Frustrating spins 3/2 on a singly bridged pair of triangles

All 6 sites have spin s = 3/2. H = Σ J Sᵢ·Sⱼ over 7 bonds:
J = 2 on 3–4
J = 1 on 1–2, 1–3, 4–5, 4–6
J = x on 2–3, 5–6
As x rises from 0, bound the first point x* at which the ground state's total spin changes.

Bounds are rounded outwards (lower ones down, upper ones up), and the intercepts and slopes of the states' lines are rounded up. Percentages come from the printed bounds.

Write H = A + xB. For x ≤ 0, Lieb–Mattis applies to the sublattices {1,4} and {2,3,5,6}, of spins 2×3/2 = 3 and 4×3/2 = 6, so S = 3. Let E be the lowest energy with S = 3, and F that of the other 9 sectors. Certified diagonalization (<0.1 s) gives, at x = 0:
S | multiplets | energy ≥ | slope ⟨B⟩ ≤
0 | 34 | −13.214 | −0.544
1 | 90 | −14.544 | 2.375
2 | 120 | −15.840 | 3.186
3 | 120 | −16.750 | 4.278
4 | 96 | −14.611 | 4.235
5 | 64 | −11.609 | 4.139
6 | 35 | −7.674 | 3.907
The 3 sectors left out have energy ≥ −2.393.

Split B into solvable pieces:
  S₂·S₃ ≥ −(3/2)×(3/2 + 1) = −3.75
  S₅·S₆ ≥ −(3/2)×(3/2 + 1) = −3.75
So B ≥ −3.75 − 3.75 = −7.5. By Weyl, F ≥ −15.84 − 7.5x while E's state at x = 0 gives E ≤ −16.749 + 4.278x, so x* ≥ 0.909/11.778 ≥ 0.0771.

E and F are concave, so they lie above their chords and below their states' lines ⟨A⟩ + x⟨B⟩. The spin holds while one of E's lines is under F's chords, and has changed once one of F's lines is under E's chords. A coarse scan first finds the spin changed at x = 0.5, so start there.
x = 0.5: E ≥ −14.64 with line −16.711 + 4.144x, and F ≥ −14.779 (S = 2) with line −15.299 + 1.043x.
  −16.711 + 4.144x minus F's chord is −0.871 at 0 and 0.14 at 0.5, so x* ≥ 0.5×0.871/1.011 ≥ 0.430.
  −15.299 + 1.043x minus E's chord is 1.451 at 0 and −0.1375 at 0.5, so x* ≤ 0.5×1.451/1.5885 ≤ 0.457.
x = 0.45: E ≥ −14.8474 with line −16.7204 + 4.1626x, and F ≥ −14.8309 (S = 2) with line −15.3115 + 1.0682x.
  [0, 0.45] is safe: at worst, at 0.45, −14.847 < −14.831.
  −16.7204 + 4.1626x minus F's chord is −0.01633 at 0.45 and 0.1399 at 0.5, so x* ≥ 0.45 + 0.05×0.01633/0.15623 ≥ 0.4552.
  −15.3115 + 1.0682x minus E's chord is 0.01659 at 0.45 and −0.1374 at 0.5, so x* ≤ 0.45 + 0.05×0.01659/0.15399 ≤ 0.4554.

So 0.4552 ≤ x* ≤ 0.4554. The width is 0.044% of the lower end, and Weyl's bound reached 17% of that end. To first order in x, S = 0 would cross at (−13.214 + 16.75)/(4.278 + 0.544) ≈ 0.733. Classical spins start to cant near 0.500. Further diagonalization finds a ground state with S = 2 at x = 0.457 and 0.5; S = 0 at x = 1 and 1.5; S = 1 at x = 2, 3 and 5; S = 0 at x = 10.